Sums of squares for a spin-½ chain with XYY, YYX, X and Z terms

Each site n ∈ ℤ has a spin ½, with Pauli matrices Xₙ, Yₙ, Zₙ, and

H = Σₙ [−XₙYₙ₊₁Yₙ₊₂ − YₙYₙ₊₁Xₙ₊₂ + 0.25 Xₙ + 0.5 Zₙ].

Bound the ground-state energy per site, e, by writing H as a constant plus squares.

Bounds are rounded outwards (lower ones down, upper ones up), but values after ≈ are rounded to the nearest. Gaps come from the printed numbers.

Term by term, e ≥ −2.75. Anticommuting terms do better, with a term shared among its translates where that helps: (−0.5X₁Y₂Y₃ − 0.5X₂Y₃Y₄ + 0.25X₃ + 0.5Z₃)² = 0.8125 and (−(1/3)Y₁Y₂X₃ − (1/3)Y₂Y₃X₄ − (1/3)Y₃Y₄X₅)² = 1/3, so e ≥ −√0.8125 − √(1/3) ≥ −1.479.

A square A†A has a nonnegative mean, and a Pauli string's lies in [−1, 1]. Write ≃ for equality once summed over translates.
A = 4 + X₃ + Z₃ + Y₂Y₃ − 2X₁Y₂Y₃ − 2X₂Y₃Y₄ − 2X₃Y₄Y₅ has A†A = 31 − 4X₁ + 8X₃ + 8Z₃ + 8Y₂Y₃ − 4Y₄Y₅ − 16X₁Y₂Y₃ − 16X₂Y₃Y₄ − 16X₃Y₄Y₅ ≃ 31 + 4X₁ + 8Z₁ + 4Y₁Y₂ − 48X₁Y₂Y₃.
B = 4 + X₃ + 2Z₃ − 2Y₁Y₂X₃ − 2Y₂Y₃X₄ − 2Y₃Y₄X₅ has B†B = 33 + 8X₃ + 16Z₃ − 4Y₁Y₂ − 16Y₁Y₂X₃ − 16Y₂Y₃X₄ − 16Y₃Y₄X₅ ≃ 33 + 8X₁ + 16Z₁ − 4Y₁Y₂ − 48Y₁Y₂X₃.
The summand of H is then ≃ (1/48) A†A + (1/48) B†B − 4/3, so e ≥ −4/3 ≈ −1.3333.

Matrix-product states of bond dimension χ give e ≤ −1.132 (χ = 2), −1.215 (χ = 4), −1.221 (χ = 8) and −1.222 (χ = 16 to 32). From its unrounded means, the best has ⟨A†A⟩ = 3.1 and ⟨B†B⟩ = 2.2. With their weights these contribute 0.065 + 0.046 = 0.111, which up to rounding is its excess over −4/3. The best product state found has −0.970, which puts the correlation energy at about 0.252. Gaps to −1.222 below are fractions of that.

A semidefinite program finds the best squares built from all strings, of limited length, in a window of sites, with leftover terms of H bounded by their size:

most factors | most sites spanned | window | strings | e ≥ | gap | time
1 | 1 | 4 | 13 | −2.560 | 531% | 0.01 s
1 | 1 | 12 | 37 | −2.560 | 531% | 0.02 s
2 | 2 | 4 | 40 | −1.508 | 113% | 0.02 s
2 | 2 | 10 | 112 | −1.480 | 102% | 0.3 s
2 | 3 | 6 | 100 | −1.344 | 48% | 0.2 s
3 | 3 | 4 | 112 | −1.491 | 107% | 0.1 s
3 | 3 | 6 | 208 | −1.288 | 26% | 2 s
2 | 3 | 10 | 184 | −1.324 | 40% | 2 s

So −1.288 ≤ e ≤ −1.222. The lower bound comes from the row (3, 3, 6), by a separate certificate that is not printed. The row (2, 3, 6) falls from −1.344 to −1.466 when the squares may not use Yₙ anywhere, −1.390 without YₙXₙ₊₁, −1.390 without XₙYₙ₊₁, −1.378 without XₙYₙ₊₂, −1.378 without YₙXₙ₊₂, −1.372 without ZₙXₙ₊₁, −1.372 without XₙZₙ₊₁ and −1.350 without YₙZₙ₊₁. Other strings, which it uses no more than these, were not tested.

uncertified mean | best row's optimum | trial state
XₙYₙ₊₁Yₙ₊₂ | 0.517 | 0.451
YₙYₙ₊₁Xₙ₊₂ | 0.517 | 0.451
Xₙ | −0.238 | −0.390
Zₙ | −0.390 | −0.446
YₙYₙ₊₁ | −0.176 | −0.280